Slowest relaxation of a stirred mixture of 2 species

N particles react by
2A ⇌ A + B, k = 3 forward, 2 back
2A ⇌ 2B, k = 9 forward, 4 back
A + B ⇌ 2B, k = 3 forward, 2 back
at rates k·nn′/N, or k·n(n − 1)/N for like reactants. Bound the master equation's least nonzero decay rate Δ, over all compositions, as N → ∞.

All bounds are rounded outwards (lower ones down, upper ones up). The percentage width comes from the printed bounds.

Write dp/dt = −Hp/N. Detailed balance holds at A:B = 2:3, so H is similar to a sum of positive terms hᵢⱼ, one for each pair of particles. Two particles: H = [[24,−2,−8], [−6,5,−4], [−18,−3,12]] on AA,AB,BB. So a pair term has norm at most 31.466.

Upper bounds. The fractions obey a′ = −21a² − ab + 10b², b′ = 21a² + ab − 10b². Near an equilibrium, linear observables are eigenfunctions up to an error of order 1/√N, so each nonzero eigenvalue x of the linearized dynamics is at least Δ. Its matrix is minus the Jacobian. For example, by composition A:B,
2:3 has [[87,−58], [−87,58]]/5, x(x − 29) = 0, so Δ ≤ 29.

Lower bounds. H² sums products of pair terms that coincide (≥ 0), share one particle (T) or are disjoint (R ≥ 0). If T + tR ≥ κH for n particles and some fixed t, averaging over the n-subsets of N particles gives T + tR(n − 3)/(N − 3) ≥ κH(N − 2)/(n − 2). For large N the left side is at most H², so Δ ≥ κ/(n − 2). For n = 3, κ is the least generalized eigenvalue away from the zero mode. On the class of connected states on which H acts:
AAA,AAB,ABB,BBB: H = [[72,−4,−8,0], [−18,34,−8,−24], [−54,−12,22,−12], [0,−18,−6,36]], T = [[3492,−260,−440,192], [−1170,926,−72,−744], [−2970,−108,686,−348], [648,−558,−174,900]], 7κ³ − 664κ² + 19057κ − 170040 = 0, κ = 18.76
So Δ ≥ 18.7.
For n = 4, t = 1, κ is the least generalized eigenvalue away from the zero mode. On the class of connected states on which H acts:
AAAA,AAAB,AABB,ABBB,BBBB: H = [[144,−6,−8,0,0], [−36,87,−12,−24,0], [−108,−27,56,−18,−48], [0,−54,−18,51,−24], [0,0,−18,−9,72]], T + R = [[17424,−1068,−1248,288,384], [−6408,7062,−840,−2256,1152], [−16848,−1890,4284,−684,−4032], [3888,−5076,−684,3390,−1968], [1944,972,−1512,−738,4464]], κ = 47.198
So Δ ≥ 23.5.

Lower bounds on Δ as n grows. Knabe's version uses only the n-particle gap ε and the pair term's norm, and the other columns are κ/(n − 2):
n | largest matrix | gap ε of H ≥ | Knabe (ε − 31.466)/(n − 2) | t = 0 | t = 1 | t = 100 | seconds
3 | 4 | 28.47 | none | 18.7 | 18.7 | 18.7 | 0.01
4 | 5 | 56.93 | 12.732 | 18.8 | 23.5 | 28.964 | 0.02
5 | 6 | 94.91 | 21.148 | 18.9 | 27.5 | 28.983 | 0.01
7 | 8 | 171.6 | 28.0268 | 18.9 | 28.26 | 28.9916 | 0.02
10 | 11 | 258.9 | 28.4 | 18.9 | 28.55 | 28.9952 | 0.02
15 | 16 | 404.1 | 28.6 | 18.9 | 28.73 | 28.9972 | 0.02
25 | 26 | 694.2 | 28.8 | 18.9 | 28.85 | 28.9984 | 0.02

So 28.9984 ≤ Δ ≤ 29, a width of 0.0055% of the upper bound. A worst state (uncertified) at n = 25, t = 100 has mean composition 41:59%, against 40:60% for the best equilibrium above.